A strict-correlation bound on the ground state of four electrons hopping on 8 sites of a body-centred cubic lattice

A finite lattice model has four spin-½ electrons, at most two per site. With coordinates in units of 1/√3, the sites are A (0,2,0), B (2,2,0), C (1,1,1), D (3,1,1), E (1,3,1), F (2,0,2), G (2,2,2), H (3,1,3). The softened Coulomb pair energy 500/√(r² + 9) is rounded to w = 158, 156, 146, 140, 139, 128 at squared distances r² = 1, 4/3, 8/3, 11/3, 4, 19/3. A pair on one site has w = 167. A trap 32r² around C gives the rounded site energies v = A 32, B 32, C 0, D 43, E 43, F 32, G 32, H 85. With n_i counting the particles on site i, the Hamiltonian is Ĥ = T + Σ v_i n_i + W, where W is the total repulsion and T hops with amplitude −t = −15 along the bonds AC, AE, BC, BD, BE, CF, CG, DF, DG, EG, FH, GH. E₀ is its lowest eigenvalue.

Bounds are rounded outwards (lower ones down, upper ones up). Gaps come from the printed numbers.

The pair energies are
    A   B   C   D   E   F   G   H
A 167 156 158 140 158 139 146 128
B     167 158 158 158 146 156 140
C         167 156 156 158 158 146
D             167 146 158 158 156
E                 167 140 158 139
F                     167 156 158
G                         167 158
H                             167

Upper bounds. Without hopping, the best configuration (list of occupied sites) is ACCF, with repulsion 158 + 158 + 139 + 167 + 158 + 158 = 938 and site energy 64, so E₀ ≤ 1002. A trial vector from diagonalizing 784 states of least |S_z| gives E₀ ≤ 908.92, with ⟨n⟩ = A 0.98, B 0.22, C 0.68, D 0.39, E 0.39, F 0.91, G 0.27, H 0.15 (rounding makes them total 3.99). Gaps are relative to the 93.08 that hopping gains.

Lower bounds. For any potential u, Ĥ = (T + Σ (v_i + u_i) n_i) + (W − Σ u_i n_i). The first part describes free fermions, and is at least the sum of its lowest filled levels, which are rounded down here. The second is classical, and is at least its minimum over the 266 configurations.
1. Take u = 0. The filled levels sum to −2·23.73 + 2·17.82 = −11.82. The classical minimum is 846, at AAHH. So E₀ ≥ 834.18 (gap 80%).
2. Take u = −v, which leaves bare hopping. The filled levels sum to −2·47.11 − 2·19.11 = −132.44. The classical minimum is 938 + 64 = 1002, at ACCF. So E₀ ≥ 869.56 (gap 42%).
3. Take the mean field of the trial occupations, Σ_{j≠i} w_ij ⟨n_j⟩ + 83.5⟨n_i⟩, rounded and shifted: u = (0, 73, 51, 52, 51, 9, 71, 45). The filled levels sum to 2·14.36 + 2·31.80 = 92.32. The classical minimum is 917 − 262 = 655, at BBGH. So E₀ ≥ 747.32 (gap 174%).
4. Maximize over u, which is Kohn–Sham theory with the strictly correlated functional, and round: u = (25, 36, 53, 29, 26, 29, 36, 0). The filled levels sum to 2·16.54 + 2·46.28 = 125.64. The classical minimum is 915 − 143 = 772, at ABCF (tied with ABCH, ACCH, ACFG, ADEF and BCEF). So E₀ ≥ 897.64 (gap 12%).

Before u is rounded, mixtures of the free ground states and of the classical minima share one density, A 0.94, B 0.24, C 0.66, D 0.40, E 0.46, F 0.82, G 0.32, H 0.18 (uncertified; rounding makes them total 4.02). The determinant of the filled levels is itself a trial state, with energy at most 911.2. The gap of 11.28 has two sources: the trial vector lies 1.76 above step 4's sum of levels and 9.52 above its classical minimum. Eight of the vector's likeliest configurations are
configuration | repulsion W | Σu | W − Σu above its minimum | probability
ACDF | 158 + 140 + 139 + 156 + 158 + 158 = 909 | 136 | 1 | 0.047
ACFG | 158 + 139 + 146 + 158 + 158 + 156 = 915 | 143 | 0 | 0.039
ACFF | 158 + 139 + 139 + 158 + 158 + 167 = 919 | 136 | 11 | 0.038
ACCF | 158 + 158 + 139 + 167 + 158 + 158 = 938 | 160 | 6 | 0.036
ACEF | 158 + 158 + 139 + 156 + 158 + 140 = 909 | 133 | 4 | 0.035
ADEF | 140 + 158 + 139 + 146 + 158 + 140 = 881 | 109 | 0 | 0.034
AEFF | 158 + 139 + 139 + 140 + 140 + 167 = 883 | 109 | 2 | 0.033
AADF | 167 + 140 + 139 + 140 + 139 + 158 = 883 | 108 | 3 | 0.032

Changing the hopping, with u optimized anew and each gap relative to that hopping's gain:
t | E₀ ≥, with u = 0 | E₀ ≥, best u | E₀ ≤ | gap
3 | 902.8 | 991.44 | 994.76 | 46%
10 | 865.7 | 938.71 | 948.51 | 18%
15 | 834.1 | 897.64 | 908.92 | 12%
30 | 718.0 | 770.38 | 783.12 | 5.8%
100 | 111.4 | 159.82 | 172.50 | 1.5%
300 | −1649.9 | −1602.66 | −1590.03 | 0.49%